Barta's bound for the XXZ model on an 18-site fragment of the triangular lattice

For 18 spins 1/2, H = Σ (−SᵢˣSⱼˣ − SᵢʸSⱼʸ − 0.5 SᵢᶻSⱼᶻ) over 36 bonds: 1–2, 1–4, 1–5, 2–3, 2–5, 2–6, 3–6, 3–7, 4–5, 4–8, 4–9, 5–6, 5–9, 6–7, 6–10, 7–10, 7–11, 8–9, 8–12, 9–12, 9–13, 10–11, 10–14, 10–15, 11–15, 12–13, 12–16, 13–14, 13–16, 13–17, 14–15, 14–17, 14–18, 15–18, 16–17, 17–18. Bound the lowest energy E with total Sᶻ = 0, and the step from E to the lowest energy with Sᶻ = 1.

Bounds are rounded outwards (lower ones down, upper ones up) unless marked “about”, and the stars' minima are rounded down. Errors and the step's range come from the printed bounds.

Every exchange element is −1/2, though the graph has odd loops, so E ≥ min Hψ/ψ for any ψ > 0 on the 48,620 configurations with 9 spins down. If a counts antiparallel bonds, ψ = 1 has Hψ/ψ = −4.5 − 0.25a. As a is at most 27 and averages 36×2×9×9/(18×17) = 324/17, −11.25 ≤ E ≤ −9.264.

Take ψ = tᵃ with t = 1.05. Exchanging an antiparallel bond's spins adds −½t^(the change in a) to the diagonal energy. The worst configuration at 12 of the 21 values of a:
a | configurations | down spins of the worst | Hψ/ψ
27 | 4 | {2,4,5,7,10,12,13,15,17} | 2.25 − ½(6t⁻¹ + 9t⁻² + 12t⁻³) ≥ −9.872
25 | 312 | {1,3,5,7,8,13,14,15,16} | 1.75 − ½(4 + 14t⁻¹ + 3t⁻² + 4t⁻³) ≥ −10.005
23 | 2724 | {1,2,6,7,8,12,13,14,15} | 1.25 − ½(7t + 6 + 4t⁻¹ + 3t⁻² + 3t⁻³) ≥ −9.987
22 | 4968 | {1,3,5,7,9,12,13,14,15} | 1 − ½(t³ + 2t² + 4t + 4 + 11t⁻¹) ≥ −10.020
21 | 6628 | {1,3,5,9,10,12,13,14,15} | 0.75 − ½(2t³ + 3t² + 6t + 3 + 5t⁻¹ + t⁻² + t⁻³) ≥ −9.978
19 | 7068 | {2,5,6,9…14} | 0.25 − ½(3t³ + 5t² + 8t + 3t⁻¹) ≥ −9.872
17 | 4356 | {3,6,8,9,10,12,13,14,15} | −0.25 − ½(t⁴ + 5t³ + 4t² + 5t + 2t⁻¹) ≥ −9.535
15 | 2148 | {3,6…10,12,13,14} | −0.75 − ½(2t⁴ + 8t³ + 3t² + 2t) ≥ −9.300
13 | 744 | {3,6…13} | −1.25 − ½(3t⁴ + 8t³ + t² + 1) ≥ −8.756
11 | 156 | {1,4…11} | −1.75 − ½(2t⁶ + 6t³ + t² + 2t) ≥ −8.165
9 | 60 | {2…9,12} | −2.25 − ½(2t⁶ + 4t³ + t² + 2t) ≥ −7.507
6 | 12 | {1…9} | −3 − ½(2t⁶ + 4t³) ≥ −6.656
The other values of a give at least −10.011, so E ≥ −10.020. Raising t worsens the row a = 22, and lowering it a = 25. Numerically, those values of a hold 17% and 1.7% of the true state's weight.

For comparison, a star of d bonds with Sᶻ = m has its lowest level at −Δ/4 − ½√((d+1)²/4 + (Δ² − 1)m²) if |m| ≤ (d − 1)/2, where Δ = −0.5 is the zz coupling. Its polarized states, at Δd/4, lie higher. H is half the sum of the stars of 3, 4 and 5 bonds around every site, with the minima 0.125 − 4/4, 0.125 − ½√(2.5² − 0.75×0.5²) and 0.125 − 6/4, so E ≥ ½(−6×0.875 − 6×1.107 − 6×1.375) = −10.071.

The eigenvector certifies −9.49919 ≤ E ≤ −9.49918. Barta's and Rayleigh's bounds, each optimized, with parameters counted after symmetry and errors relative to that upper end:
  tᵃ (1 parameter, 0.1 s): −10.019 (5.5%) and −9.435 (0.68%)
  a factor per bond (4 parameters, 0.1 s): −9.958 (4.8%) and −9.444 (0.58%)
  + pairs at distance 2 (9 parameters, 0.3 s): −9.716 (2.3%) and −9.488 (0.12%)
  + all pairs (16 parameters, 0.5 s): −9.538 (0.41%) and −9.49904 (0.0015%)
Rayleigh's best t is about 1.097, and at its unrounded value Barta's bound is about −10.9.

With 8 spins down, such functions give [−9.482, −9.43641]. So by them alone the step lies between −9.482 + 9.49904 = 0.01704 and −9.43641 + 9.538 = 0.10159. That sector's eigenvector certifies [−9.43657, −9.43656], and the two eigenvectors narrow the difference to [0.06261, 0.06263].